Kambe's coupling scheme for a Heisenberg magnet on a graph of seven sites and 14 bonds

Site i has spin sᵢ and spin vector Sᵢ (ħ = 1). Find the lowest eigenvalue E₀, and the fields h at which the magnetization jumps when −hΣᵢ Sᵢᶻ is added, for
  (a) H = 4S₁·S₅ + 3S₁·S₆ + 3S₁·S₇ + 4S₂·S₅ + 3S₂·S₆ + 3S₂·S₇ + 4S₃·S₅ + 3S₃·S₆ + 3S₃·S₇ + 4S₄·S₅ + 3S₄·S₆ + 3S₄·S₇ + 3S₅·S₆ + 3S₅·S₇, with all spins 1/2
  (b) H = 5S₁·S₅ + 3S₁·S₆ + 3S₁·S₇ + 5S₂·S₅ + 3S₂·S₆ + 3S₂·S₇ + 5S₃·S₅ + 3S₃·S₆ + 3S₃·S₇ + 5S₄·S₅ + 3S₄·S₆ + 3S₄·S₇ + 3S₅·S₆ + 3S₅·S₇, with all spins 1/2
  (c) H = S₁·S₅ + 2S₁·S₆ + 2S₁·S₇ + S₂·S₅ + 2S₂·S₆ + 2S₂·S₇ + S₃·S₅ + 2S₃·S₆ + 2S₃·S₇ + S₄·S₅ + 2S₄·S₆ + 2S₄·S₇ + 2S₅·S₆ + 2S₅·S₇, with all spins 1
  (d) H = −S₁·S₅ + S₁·S₆ + S₁·S₇ − S₂·S₅ + S₂·S₆ + S₂·S₇ − S₃·S₅ + S₃·S₆ + S₃·S₇ − S₄·S₅ + S₄·S₆ + S₄·S₇ + S₅·S₆ + S₅·S₇, with spin 1/2 on sites 1, 2, 3, 4 and 5; 3/2 on sites 6 and 7

(a) Let A = S₁ + S₂, B = A + S₃, C = B + S₄, D = C + S₅, F = S₆ + S₇, S = D + F. Then
  H = 4C·S₅ + 3D·F = −2C² + (1/2)D² − (3/2)F² + (3/2)S² − 3/2.
These squares commute, a group of spin p has the square p(p + 1), and only the triangle rule ties their spins. For each spin of each group, keep the least sum of the terms within it, with the spins of its two parts that reach it:
  For A, spin 0 gives 0; 1 gives 0
  For B, spin 1/2 from (0, 1/2) gives 0; 3/2 from (1, 1/2) gives 0
  For C, spin 0 from (1/2, 1/2) gives 0; 1 from (1/2, 1/2) gives −4; 2 from (3/2, 1/2) gives −12
  For D, spin 1/2 from (1, 1/2) gives −4 + 3/8 = −29/8; 3/2 from (2, 1/2) gives −12 + 15/8 = −81/8; 5/2 from (2, 1/2) gives −12 + 35/8 = −61/8
  For F, spin 0 gives 0; 1 gives −3
  For S, spin 1/2 from (3/2, 1) gives −81/8 − 3 + 9/8 = −12; 3/2 from (3/2, 1) gives −81/8 − 3 + 45/8 = −15/2; 5/2 from (3/2, 1) gives −81/8 − 3 + 105/8 = 0; 7/2 from (5/2, 1) gives −61/8 − 3 + 189/8 = 13

So E₀ = −12 − 3/2 = −27/2, at total spin 1/2. Minimizing each square separately would give −15, 11% too low. The slopes of the lower convex hull of the last line are the fields: the magnetization jumps to 3/2 at h = 9/2, to 5/2 at h = 15/2 and to 7/2 at h = 13.

(b) With the same groups,
  H = 5C·S₅ + 3D·F = −(5/2)C² + D² − (3/2)F² + (3/2)S² − 15/8.
The least partial sums are
  For A, spin 0 gives 0; 1 gives 0
  For B, spin 1/2 from (0, 1/2) gives 0; 3/2 from (1, 1/2) gives 0
  For C, spin 0 from (1/2, 1/2) gives 0; 1 from (1/2, 1/2) gives −5; 2 from (3/2, 1/2) gives −15
  For D, spin 1/2 from (1, 1/2) gives −5 + 3/4 = −17/4; 3/2 from (2, 1/2) gives −15 + 15/4 = −45/4; 5/2 from (2, 1/2) gives −15 + 35/4 = −25/4
  For F, spin 0 gives 0; 1 gives −3
  For S, spin 1/2 from (3/2, 1) gives −45/4 − 3 + 9/8 = −105/8; 3/2 from (3/2, 1) gives −45/4 − 3 + 45/8 = −69/8; 5/2 from (3/2, 1) gives −45/4 − 3 + 105/8 = −9/8; 7/2 from (5/2, 1) gives −25/4 − 3 + 189/8 = 115/8

So E₀ = −105/8 − 15/8 = −15, at total spin 1/2. Minimizing each square separately would give −18, 20% too low. The magnetization jumps to 3/2 at h = 9/2, to 5/2 at h = 15/2 and to 7/2 at h = 31/2.

(c) With the same groups,
  H = C·S₅ + 2D·F = −(1/2)C² − (1/2)D² − F² + S² − 1.
The least partial sums are
  For A, spin 0 gives 0; 1 gives 0; 2 gives 0
  For B, spin 0 from (1, 1) gives 0; 1 from (0, 1) gives 0; 2 from (1, 1) gives 0; 3 from (2, 1) gives 0
  For C, spin 0 from (1, 1) gives 0; 1 from (0, 1) gives −1; 2 from (1, 1) gives −3; 3 from (2, 1) gives −6; 4 from (3, 1) gives −10
  For D, spin 0 from (1, 1) gives −1; 1 from (2, 1) gives −3 − 1 = −4; 2 from (3, 1) gives −6 − 3 = −9; 3 from (4, 1) gives −10 − 6 = −16; 4 from (4, 1) gives −10 − 10 = −20; 5 from (4, 1) gives −10 − 15 = −25
  For F, spin 0 gives 0; 1 gives −2; 2 gives −6
  For S, spin 0 from (2, 2) gives −9 − 6 = −15; 1 from (3, 2) gives −16 − 6 + 2 = −20; 2 from (4, 2) gives −20 − 6 + 6 = −20; 3 from (5, 2) gives −25 − 6 + 12 = −19; 4 from (5, 2) gives −25 − 6 + 20 = −11; 5 from (5, 2) gives −25 − 6 + 30 = −1; 6 from (5, 2) gives −25 − 6 + 42 = 11; 7 from (5, 2) gives −25 − 6 + 56 = 25

So E₀ = −20 − 1 = −21, at total spin 1 or 2. Minimizing each square separately would give −32, 52% too low. The magnetization jumps to 3 at h = 1, to 4 at h = 8, to 5 at h = 10, to 6 at h = 12 and to 7 at h = 14.

(d) With the same groups,
  H = −C·S₅ + D·F = (1/2)C² − D² − (1/2)F² + (1/2)S² + 3/8.
The least partial sums are
  For A, spin 0 gives 0; 1 gives 0
  For B, spin 1/2 from (0, 1/2) gives 0; 3/2 from (1, 1/2) gives 0
  For C, spin 0 from (1/2, 1/2) gives 0; 1 from (1/2, 1/2) gives 1; 2 from (3/2, 1/2) gives 3
  For D, spin 1/2 from (0, 1/2) gives −3/4; 3/2 from (1, 1/2) gives 1 − 15/4 = −11/4; 5/2 from (2, 1/2) gives 3 − 35/4 = −23/4
  For F, spin 0 gives 0; 1 gives −1; 2 gives −3; 3 gives −6
  For S, spin 1/2 from (5/2, 3) gives −23/4 − 6 + 3/8 = −91/8; 3/2 from (5/2, 3) gives −23/4 − 6 + 15/8 = −79/8; 5/2 from (5/2, 3) gives −23/4 − 6 + 35/8 = −59/8; 7/2 from (5/2, 3) gives −23/4 − 6 + 63/8 = −31/8; 9/2 from (5/2, 3) gives −23/4 − 6 + 99/8 = 5/8; 11/2 from (5/2, 3) gives −23/4 − 6 + 143/8 = 49/8

So E₀ = −91/8 + 3/8 = −11, at total spin 1/2. Minimizing each square separately would give −14, 27% too low. The magnetization jumps to 3/2 at h = 3/2, to 5/2 at h = 5/2, to 7/2 at h = 7/2, to 9/2 at h = 9/2 and to 11/2 at h = 11/2.